Casimir bounds for a Heisenberg magnet in a field on an infinite decorated chain of four sites per cell

Site i has spin sᵢ and spin vector Sᵢ (ħ = 1). H is the sum of h over all shifts of the site numbers by multiples of 4. Enclose the ground-state energy per cell, e₀, for
  (a) h = S₁·S₂ + 2S₁·S₃ − S₁·S₄ − S₁·S₆ − S₂·S₇ − 6(S₁ᶻ + S₂ᶻ + S₃ᶻ + S₄ᶻ), with spin 2 on sites 1, 3 and 4; 1 on site 2
  (b) h = S₁·S₂ + 2S₁·S₃ + S₁·S₄ + S₁·S₆ + S₂·S₇ − 3(S₁ᶻ + S₂ᶻ + S₃ᶻ + S₄ᶻ), with all spins 1/2

Bounds are rounded outwards (lower ones down, upper ones up). Percentages come from the rounded numbers as printed.

(a) Giving each term its own lowest eigenvalue, e₀ ≥ −65. Larger blocks can do better, and the addition of angular momenta solves some of them. Translates of a term count as the same term.

Two groups of sites whose spins add up to p and q have, at total spin S, a scalar product of at least [S(S+1) − p(p+1) − q(q+1)]/2. When a block's field μ equals one of its allowed values of S, S(S+1)/2 − μS is least there. Allowing single bonds to take shares of the field, write h as the sum of the left sides in
  −S₁·S₄ ≥ −4
  −S₁·S₆ ≥ −2
  (5/3)(−S₂·S₇) ≥ −10/3
  2(−S₂ᶻ) ≥ −2
  6(−S₄ᶻ) ≥ −12
  S₁·S₂ − 2(S₁ + S₂)ᶻ ≥ (6 − 6 − 2)/2 − 4 = −5
  2[S₁·S₃ − 2(S₁ + S₃)ᶻ] ≥ 2[(6 − 2·6)/2 − 4] = −14
  (2/3)[S₂·S₇ − 3(S₂ + S₇)ᶻ] ≥ (2/3)[(12 − 2 − 6)/2 − 9] = −14/3
The shared terms add up: −5/3 + 2/3 = −1 for S₂·S₇; −2 − 1·2 − (2/3)·3 = −6 for S₂ᶻ; −1·2 − 2·2 = −6 for S₁ᶻ; −2·2 − (2/3)·3 = −6 for S₃ᶻ. So e₀ ≥ −47.

Allowing stars (a site with some of its neighbours), write h as the sum of the left sides in
  −S₁·S₄ ≥ −4
  −S₁·S₆ ≥ −2
  −S₂·S₇ ≥ −2
  2(−S₂ᶻ) ≥ −2
  6(−S₄ᶻ) ≥ −12
  S₁·S₃ − 2(S₁ + S₃)ᶻ ≥ (6 − 2·6)/2 − 4 = −7
  S₁·(S₂ + S₃) − 4(S₁ + S₂ + S₃)ᶻ ≥ (20 − 6 − 12)/2 − 16 = −15
Here −2 − 1·4 = −6 for S₂ᶻ; 1 + 1 = 2 for S₁·S₃; −1·2 − 1·4 = −6 for S₁ᶻ, S₃ᶻ. So e₀ ≥ −44.

For an upper bound, take the state, repeated every eight sites, with
  S₃ and S₁ coupled to spin 3 up, with scalar product 0 and ⟨S₁ᶻ⟩ = ⟨S₃ᶻ⟩ = 3/2
  S₂ᶻ = S₆ᶻ = 1, S₄ᶻ = S₅ᶻ = S₇ᶻ = S₈ᶻ = 2
The moments follow from a rule: if spins p and q are coupled to total spin S with Sᶻ = S, the first has the mean z component [S(S+1) + p(p+1) − q(q+1)]/(2S + 2). A bond between separate factors of the state gives ⟨Sᵢᶻ⟩⟨Sⱼᶻ⟩. Two cells give e₀ ≤ [3/2 − (3/2)·2 − 3/2 − 2 + 2 + 2·4 − 4 − 2 − 3/2 − 6·13]/2 = −161/4 = −40.25.

Hence −44 ≤ e₀ ≤ −40.25, a gap of 9.3% of the trial energy's depth below the spectrum's mean (at 0).

(b) Term by term, e₀ ≥ −21/2.

If the spins of two groups of sites add up to p ≥ q, the scalar product of their spin vectors is at least −q(p + 1). Allowing single bonds to take shares of the field, write h as the sum of the left sides in
  2(−S₃ᶻ) ≥ −1
  2(−S₄ᶻ) ≥ −1
  S₁·S₂ − (S₁ + S₂)ᶻ ≥ (2 − 2·(3/4))/2 − 1 = −3/4
  2S₁·S₃ ≥ −2·(1/2)·(3/2) = −3/2
  S₁·S₄ − (S₁ + S₄)ᶻ ≥ −3/4
  S₁·S₆ − (S₁ + S₆)ᶻ ≥ −3/4
  S₂·S₇ − (S₂ + S₇)ᶻ ≥ −3/4
Here −2 − 1 = −3 for S₃ᶻ, S₄ᶻ; −1 − 1 − 1 = −3 for S₁ᶻ, S₂ᶻ. So e₀ ≥ −13/2 = −6.5.

Allowing stars, write h as the sum of the left sides in
  (7/5)(−S₄ᶻ) ≥ −7/10
  (4/5)[S₁·S₃ − (S₁ + S₃)ᶻ] ≥ (4/5)[(2 − 2·(3/4))/2 − 1] = −3/5
  S₂·S₇ − (S₂ + S₇)ᶻ ≥ −3/4
  (2/5)[S₁·(S₂ + S₄) − (3/2)(S₁ + S₂ + S₄)ᶻ] ≥ (2/5)[(15/4 − 3/4 − 2)/2 − 9/4] = −7/10
  (2/5)[S₁·(S₃ + S₄) − (3/2)(S₁ + S₃ + S₄)ᶻ] ≥ −7/10
  (2/5)[S₁·(S₃ + S₆) − (3/2)(S₁ + S₃ + S₆)ᶻ] ≥ −7/10
  (2/5)S₁·(S₂ + S₃ + S₆) ≥ −(2/5)·(1/2)·(5/2) = −1/2
  (1/5)[S₁·(S₂ + S₄ + S₆) − 2(S₁ + S₂ + S₄ + S₆)ᶻ] ≥ (1/5)[(6 − 3/4 − 15/4)/2 − 4] = −13/20
Here −7/5 − (2/5)·(3/2) − (2/5)·(3/2) − (1/5)·2 = −3 for S₄ᶻ; 4/5 + 2/5 + 2/5 + 2/5 = 2 for S₁·S₃; −4/5 − (2/5)·(3/2) − (2/5)·(3/2) − (2/5)·(3/2) − (1/5)·2 = −3 for S₁ᶻ; −4/5 − 1 − (2/5)·(3/2) − (2/5)·(3/2) = −3 for S₃ᶻ; −1 − (2/5)·(3/2) − (2/5)·(3/2) − (1/5)·4 = −3 for S₂ᶻ; 2/5 + 2/5 + 1/5 = 1 for S₁·S₂, S₁·S₄, S₁·S₆. So e₀ ≥ −53/10 = −5.3.

For an upper bound, take the state, repeated every four sites, with
  S₃ + S₄ + S₆ (spin 3/2) and S₁ coupled to spin 1 up, with scalar product −5/4 and ⟨S₁ᶻ⟩ = −1/4, ⟨S₃ᶻ⟩ = ⟨S₄ᶻ⟩ = ⟨S₆ᶻ⟩ = 5/12
In a group of sites at its largest spin p, Sᵢ acts as sᵢ/p times the group's spin, and an inner bond gives sᵢsⱼ. This gives ⟨h⟩ = (−1/4)·(5/12) + 2·(−5/12) − 5/12 − 5/12 + (5/12)·(5/12) − 3 = −331/72 ≤ −4.5972.

Hence −5.3 ≤ e₀ ≤ −4.5972, a gap of 15% of the trial energy's depth below the spectrum's mean (at 0). A ring of 12 sites gives −4.832 (uncertified).